Weighted Anderson clusters for the spin-(1, ½, ½, ½, ½, 1) Heisenberg para-phenylene chain

Each cell n ∈ ℤ has spins aₙ, bₙ, cₙ, dₙ, fₙ and gₙ of lengths 1, ½, ½, ½, ½ and 1 (ħ = 1), and

H = Σₙ [−aₙ·bₙ − aₙ·cₙ − bₙ·dₙ − cₙ·fₙ − dₙ·gₙ − fₙ·gₙ + 2 gₙ·aₙ₊₁].

Bound the ground-state energy per cell, e, by sharing each coupling among its copies in a finite cluster, equally and then optimally.

Gaps and percentage ranges come from the printed, rounded bounds, and the ranges are rounded outwards (lower ends down, upper ends up).

If the translates of K add up to H, then e is at least K's lowest level. All bounds are verified and rounded outwards. On the consecutive sites a₁, b₁, c₁, d₁, f₁, g₁, a₂ (written a₁…a₂), equal shares give

K = −a₁·b₁ − a₁·c₁ − b₁·d₁ − c₁·f₁ − d₁·g₁ − f₁·g₁ + 2 g₁·a₂.

The lowest sectors of K begin at −4.553 for total spin 0 (13 multiplets), −5.108 for 1 (30), −5.348 for 2 (29) and −5.9341 for 3 (17). So e ≥ −5.935.

On a₁…b₂, equal shares give

K = −(1/2) (a₁·b₁ + a₂·b₂) − a₁·c₁ − b₁·d₁ − c₁·f₁ − d₁·g₁ − f₁·g₁ + 2 g₁·a₂.

The lowest sectors of K begin at −4.994 for total spin ½ (43 multiplets), −5.338 for 3/2 (59), −5.849 for 5/2 (46) and −5.655 for 7/2 (23). So e ≥ −5.849.

The lowest multiplet has ⟨a₁·b₁⟩ = 0.50 and ⟨a₂·b₂⟩ = 0.37. To first order, moving part of a negative coupling to a copy with a lower mean raises the level. Optimizing and rounding gives

K = 0.1 a₁·b₁ − 1.1 a₂·b₂ − a₁·c₁ − b₁·d₁ − c₁·f₁ − d₁·g₁ − f₁·g₁ + 2 g₁·a₂.

The lowest sectors of K begin at −5.650 for total spin ½, −5.786 for 3/2, −5.795 for 5/2 and −5.461 for 7/2. So e ≥ −5.795.

Matrix-product states of bond dimension χ give e ≤ −5.390 (χ = 2), −5.605 (χ = 4), −5.638 (χ = 8), −5.645 (χ = 16) and −5.647 (χ = 32 to 48). For 12 of the 22 clusters tried, picked by their results, the table has the lower bound with equal shares, that level's total spin, and the bound with optimized shares. A gap is the distance to −5.647 as a fraction of |e| ≈ 5.647.

cluster | spins | states | equal shares | total spin | gap | optimized | gap | time
a₁…a₂ | 7 | 432 | −5.935 | 3 | 5.1% | −5.935 | 5.1% | 0.02 s
b₁…c₂ | 8 | 576 | −5.706 | 1 | 1.0% | −5.706 | 1.0% | 0.03 s
c₁…d₂ | 8 | 576 | −5.732 | 0 | 1.5% | −5.732 | 1.5% | 0.02 s
d₁…f₂ | 8 | 576 | −5.706 | 1 | 1.0% | −5.706 | 1.0% | 0.02 s
a₁…b₂ | 8 | 864 | −5.849 | 5/2 | 3.6% | −5.795 | 2.6% | 0.04 s
f₁…g₂ | 8 | 864 | −5.849 | 5/2 | 3.6% | −5.795 | 2.6% | 0.05 s
g₁…a₃ | 8 | 1296 | −5.727 | 2 | 1.4% | −5.727 | 1.4% | 0.01 s
a₁…c₂ | 9 | 1728 | −5.774 | 2 | 2.2% | −5.705 | 1.0% | 0.07 s
b₁…f₂ | 10 | 2304 | −5.705 | 0 | 1.0% | −5.705 | 1.0% | 0.04 s
d₁…a₃ | 10 | 5184 | −5.755 | 1 | 1.9% | −5.697 | 0.89% | 0.1 s
g₁…c₃ | 10 | 5184 | −5.755 | 1 | 1.9% | −5.697 | 0.89% | 0.2 s
a₁…f₂ | 11 | 6912 | −5.777 | 1 | 2.3% | −5.697 | 0.89% | 0.5 s

So −5.697 ≤ e ≤ −5.647. The lower bound comes from the row g₁…c₃, whose shares are listed below. The cluster a₁…b₂, which cuts g₀·a₁ on the left and a₂·c₂, b₂·d₂ on the right, leaves an optimized gap of 0.148, which is 2.5 times the 0.059 of b₁…c₂, which cuts a₁·b₁, a₁·c₁ on the left and b₂·d₂, c₂·f₂ on the right.

On g₁…c₃, the rounded shares below, listed from left to right, prove e ≥ −5.697. At the optimum, some state of the lowest level gives all copies of a term one mean. The means are uncertified.

term | copies' means at equal shares | new shares | common mean at the optimum | trial state
aₙ·bₙ | 0.35, 0.46 | −0.27, −0.73 | 0.429 | 0.421
aₙ·cₙ | 0.35, 0.46 | −0.27, −0.73 | 0.429 | 0.421
bₙ·dₙ | 0.24 | −1 | 0.240 | 0.232
cₙ·fₙ | 0.24 | −1 | 0.240 | 0.232
dₙ·gₙ | 0.46 | −1 | 0.429 | 0.421
fₙ·gₙ | 0.46 | −1 | 0.429 | 0.421
gₙ·aₙ₊₁ | −1.87, −1.68 | 0.25, 1.75 | −1.750 | −1.750

The classical energy is −4.5, so fluctuations deepen it by 25.4 to 26.6%. Linear spin-wave theory gives −5.4562, above [−5.697, −5.647].

With coupling J on gₙ·aₙ₊₁, the cluster a₁…b₂ has these rounded best shares. The upper bounds use χ ≤ 16.

J | equal-share bound | shares of aₙ·bₙ | e ≥ | e ≤
0.5 | −3.235 | 0, −1 | −3.230 | −3.173
1 | −4.066 | 0, −1 | −4.048 | −3.953
3 | −7.718 | 0.1, −1.1 | −7.631 | −7.434
4 | −9.631 | 0.1, −1.1 | −9.524 | −9.283